A sum of squares for six Majorana fermions with seven couplings

The γᵢ are Hermitian, with γᵢγⱼ + γⱼγᵢ = 2δᵢⱼ, and act on 8 states, of both fermion parities. A string is a Hermitian product such as iγ₁γ₂, and squares to 1. Enclose the lowest eigenvalue E₀ of
  (a) H = 2iγ₁γ₅ + iγ₂γ₄ + γ₁γ₂γ₄γ₅ + γ₁γ₂γ₄γ₆ − 2γ₂γ₃γ₄γ₅ + 2γ₂γ₃γ₄γ₆ + 3γ₃γ₄γ₅γ₆
  (b) H = iγ₁γ₅ + iγ₂γ₄ − γ₁γ₂γ₄γ₅ − γ₁γ₂γ₄γ₆ + γ₂γ₃γ₄γ₅ − γ₂γ₃γ₄γ₆ − γ₃γ₄γ₅γ₆
  (c) H = iγ₁γ₅ − iγ₂γ₄ + γ₁γ₂γ₄γ₅ − γ₁γ₂γ₄γ₆ − γ₂γ₃γ₄γ₅ + γ₂γ₃γ₄γ₆ − γ₃γ₄γ₅γ₆

Bounds are rounded outwards (lower ones down, upper ones up). Unless stated otherwise, percentages come from the rounded numbers as printed.

(a) Giving each term its own lowest eigenvalue, E₀ ≥ −12. The aim is to write the energy as a constant plus squares A†A, whose means cannot be negative. Take
  A₁ = 4iγ₂γ₄ − 10γ₁γ₂γ₄γ₅ − 4γ₁γ₃ + 5γ₁γ₂γ₃γ₆ + 4γ₁γ₃γ₅γ₆
    A₁†A₁ = 173 + 80iγ₁γ₅ − 32iγ₁γ₂γ₃γ₄γ₅γ₆ − 80γ₂γ₃γ₄γ₅ + 100γ₃γ₄γ₅γ₆ + 80γ₂γ₃γ₄γ₆
  A₂ = γ₁γ₂γ₄γ₅ + 2iγ₁γ₃γ₄γ₆ − 2γ₁γ₂γ₃γ₆
    A₂†A₂ = 9 + 4γ₃γ₄γ₅γ₆ + 8iγ₂γ₄
  A₃ = 2γ₄ + 3γ₁γ₂γ₅ + 2γ₄γ₅γ₆
    A₃†A₃ = 17 + 12γ₁γ₂γ₄γ₅ + 12γ₁γ₂γ₄γ₆
Let W = 3A₁†A₁ + 15A₂†A₂ + 10A₃†A₃, and compare it with the energy term by term:
operator | coefficient in W | in 120H
iγ₁γ₅ | 3·80 = 240 | 240
iγ₂γ₄ | 15·8 = 120 | 120
γ₁γ₂γ₄γ₅ | 10·12 = 120 | 120
γ₁γ₂γ₄γ₆ | 10·12 = 120 | 120
γ₂γ₃γ₄γ₅ | 3·(−80) = −240 | −240
γ₂γ₃γ₄γ₆ | 3·80 = 240 | 240
γ₃γ₄γ₅γ₆ | 3·100 + 15·4 = 360 | 360
iγ₁γ₂γ₃γ₄γ₅γ₆ | 3·(−32) = −96 | 0
1 | 3·173 + 15·9 + 10·17 = 824 | 0
So 120H = W − 824 + 96iγ₁γ₂γ₃γ₄γ₅γ₆. As ⟨W⟩ ≥ 0 and no string's mean exceeds 1 in size, E₀ ≥ (−824 − 96)/120 = −23/3 ≥ −7.6667.

For an upper bound, start from the state with iγ₂γ₄ = iγ₁γ₅ = −1, iγ₃γ₆ = 1. With c = cos θ and s = sin θ, U = exp(iθG/2) has U†PU = cP + i·sPG if P anticommutes with G. Apply U in turn for
  G = iγ₅γ₆, c₁ = 15/17, s₁ = 8/17
  G = γ₂γ₃γ₅γ₆, c₂ = 15/17, s₂ = 8/17
Only products of the fixed strings have nonzero means in the starting state, so ⟨iγ₁γ₅⟩ = ⟨γ₂γ₃γ₄γ₆⟩ = −c₁c₂ = −225/289, ⟨iγ₂γ₄⟩ = −c₂ = −15/17, ⟨γ₁γ₂γ₄γ₅⟩ = −c₁ = −15/17, ⟨γ₁γ₂γ₄γ₆⟩ = −s₁ = −8/17, ⟨γ₂γ₃γ₄γ₅⟩ = s₁c₂ = 120/289, ⟨γ₃γ₄γ₅γ₆⟩ = −s₂ = −8/17. This gives ⟨H⟩ = 2·(−225/289) − 15/17 − 15/17 − 8/17 − 2·(120/289) + 2·(−225/289) + 3·(−8/17) = −2194/289 ≤ −7.5916.

Hence −7.6667 ≤ E₀ ≤ −7.5916, a gap of 0.99% of the trial energy's depth below the spectrum's mean (at 0). Numerically (uncertified) E₀ ≈ −7.6071, so the lower bound has 79% of the slack. Of the unrounded lower bound's slack in the ground state, in shares rounded to add up, the squares in turn hold 21%, 18%, 61%, and the leftover terms 0%.

(b) Term by term, E₀ ≥ −7. Take
  A₁ = 3γ₂γ₃γ₄γ₅ + 5γ₃γ₄γ₅γ₆ + 4γ₂γ₆ + iγ₃γ₅ − 2iγ₁γ₃γ₄γ₆ + 2iγ₂γ₃γ₅γ₆ + 3γ₁γ₂γ₃γ₆
    A₁†A₁ = 68 − 24γ₃γ₄γ₅γ₆ + 38iγ₂γ₄ − 2iγ₄γ₆ − 14γ₁γ₄γ₅γ₆ + 40γ₂γ₃γ₄γ₅ + 32iγ₁γ₅ − 38γ₁γ₂γ₄γ₅ + 16iγ₃γ₅
  A₂ = 5 − 4γ₁γ₂γ₄γ₆ − 4γ₂γ₃γ₄γ₆ + 2γ₂γ₅ − iγ₂γ₄γ₅γ₆
    A₂†A₂ = 62 − 40γ₁γ₂γ₄γ₆ − 40γ₂γ₃γ₄γ₆ + 16γ₁γ₄γ₅γ₆ + 8iγ₁γ₅ − 16γ₃γ₄γ₅γ₆ − 8iγ₃γ₅ + 4iγ₄γ₆
Let W = A₁†A₁ + A₂†A₂:
operator | in W | in 40H
iγ₁γ₅ | 32 + 8 = 40 | 40
iγ₂γ₄ | 38 | 40
γ₁γ₂γ₄γ₅ | −38 | −40
γ₁γ₂γ₄γ₆ | −40 | −40
γ₂γ₃γ₄γ₅ | 40 | 40
γ₂γ₃γ₄γ₆ | −40 | −40
γ₃γ₄γ₅γ₆ | −24 − 16 = −40 | −40
iγ₄γ₆ | −2 + 4 = 2 | 0
γ₁γ₄γ₅γ₆ | −14 + 16 = 2 | 0
iγ₃γ₅ | 16 − 8 = 8 | 0
1 | 68 + 62 = 130 | 0
So 40H = W − 130 + 2iγ₂γ₄ − 2γ₁γ₂γ₄γ₅ − 2iγ₄γ₆ − 2γ₁γ₄γ₅γ₆ − 8iγ₃γ₅. Thus E₀ ≥ (−130 − 2 − 2 − 2 − 2 − 8)/40 = −3.65.

For an upper bound, start from the state with iγ₂γ₄ = iγ₃γ₆ = −1, iγ₁γ₅ = 1. Apply U in turn for
  G = iγ₁γ₃, c₁ = 3/5, s₁ = 4/5
  G = γ₂γ₃γ₅γ₆, c₂ = 15/17, s₂ = −8/17
Then ⟨iγ₁γ₅⟩ = ⟨γ₂γ₃γ₄γ₆⟩ = c₁c₂ = 9/17, ⟨iγ₂γ₄⟩ = −c₂ = −15/17, ⟨γ₁γ₂γ₄γ₅⟩ = c₁ = 3/5, ⟨γ₁γ₂γ₄γ₆⟩ = s₁ = 4/5, ⟨γ₂γ₃γ₄γ₅⟩ = −s₁c₂ = −12/17, ⟨γ₃γ₄γ₅γ₆⟩ = −s₂ = 8/17. This gives ⟨H⟩ = 9/17 − 15/17 − 3/5 − 4/5 − 12/17 − 9/17 − 8/17 = −294/85 ≤ −3.4588.

Hence −3.65 ≤ E₀ ≤ −3.4588, a gap of 5.5% of the trial energy's depth below the spectrum's mean (at 0). Numerically E₀ ≈ −3.4940, so the lower bound has 82% of the slack. The squares hold 5%, 3%, and the leftover terms 92%.

(c) Term by term, E₀ ≥ −7. Take
  A₁ = 1 − 3γ₁γ₂γ₄γ₆ + γ₁γ₃ + γ₅γ₆ − iγ₂γ₄γ₅γ₆ + γ₁γ₂γ₃γ₅ + γ₁γ₃γ₅γ₆
    A₁†A₁ = 15 − 6γ₁γ₂γ₄γ₆ + 2γ₁γ₂γ₃γ₅ + 6γ₂γ₃γ₄γ₆ + 6γ₁γ₂γ₄γ₅ + 6iγ₁γ₅ − 6γ₃γ₄γ₅γ₆ − 6γ₂γ₃γ₄γ₅ − 2iγ₁γ₂γ₃γ₄γ₅γ₆ − 2iγ₂γ₄ + 2γ₁γ₂γ₃γ₆
  A₂ = γ₁γ₂γ₄γ₅ − γ₁γ₂γ₄γ₆ + γ₃γ₄γ₅γ₆ − iγ₁γ₆
    A₂² = 4 − 2γ₁γ₂γ₃γ₆ − 2γ₁γ₂γ₃γ₅ − 2iγ₂γ₄
Let W = A₁†A₁ + A₂²:
operator | in W | in 6H
iγ₁γ₅ | 6 | 6
iγ₂γ₄ | −2 − 2 = −4 | −6
γ₁γ₂γ₄γ₅ | 6 | 6
γ₁γ₂γ₄γ₆ | −6 | −6
γ₂γ₃γ₄γ₅ | −6 | −6
γ₂γ₃γ₄γ₆ | 6 | 6
γ₃γ₄γ₅γ₆ | −6 | −6
γ₁γ₂γ₃γ₅ | 2 − 2 = 0 | 0
iγ₁γ₂γ₃γ₄γ₅γ₆ | −2 | 0
γ₁γ₂γ₃γ₆ | 2 − 2 = 0 | 0
1 | 15 + 4 = 19 | 0
So 6H = W − 19 − 2iγ₂γ₄ + 2iγ₁γ₂γ₃γ₄γ₅γ₆. Thus E₀ ≥ (−19 − 2 − 2)/6 = −23/6 ≥ −3.8334.

For an upper bound, start from the state with iγ₂γ₄ = iγ₃γ₅ = 1, iγ₁γ₆ = −1. Apply U in turn for
  G = iγ₁γ₃, c₁ = 15/17, s₁ = 8/17
  G = iγ₂γ₆, c₂ = 4/5, s₂ = −3/5
Then ⟨iγ₁γ₅⟩ = ⟨γ₂γ₃γ₄γ₆⟩ = −s₁ = −8/17, ⟨iγ₂γ₄⟩ = c₂ = 4/5, ⟨γ₁γ₂γ₄γ₅⟩ = s₁c₂ = 32/85, ⟨γ₁γ₂γ₄γ₆⟩ = c₁ = 15/17, ⟨γ₂γ₃γ₄γ₅⟩ = c₁c₂ = 12/17, ⟨γ₃γ₄γ₅γ₆⟩ = −c₁s₂ = 9/17. This gives ⟨H⟩ = −8/17 − 4/5 + 32/85 − 15/17 − 12/17 − 8/17 − 9/17 = −296/85 ≤ −3.4823.

Hence −3.8334 ≤ E₀ ≤ −3.4823, a gap of 10% of the trial energy's depth below the spectrum's mean (at 0). Numerically E₀ ≈ −3.5262, so the lower bound has 87% of the slack. The squares hold 27%, 44%, and the leftover terms 29%.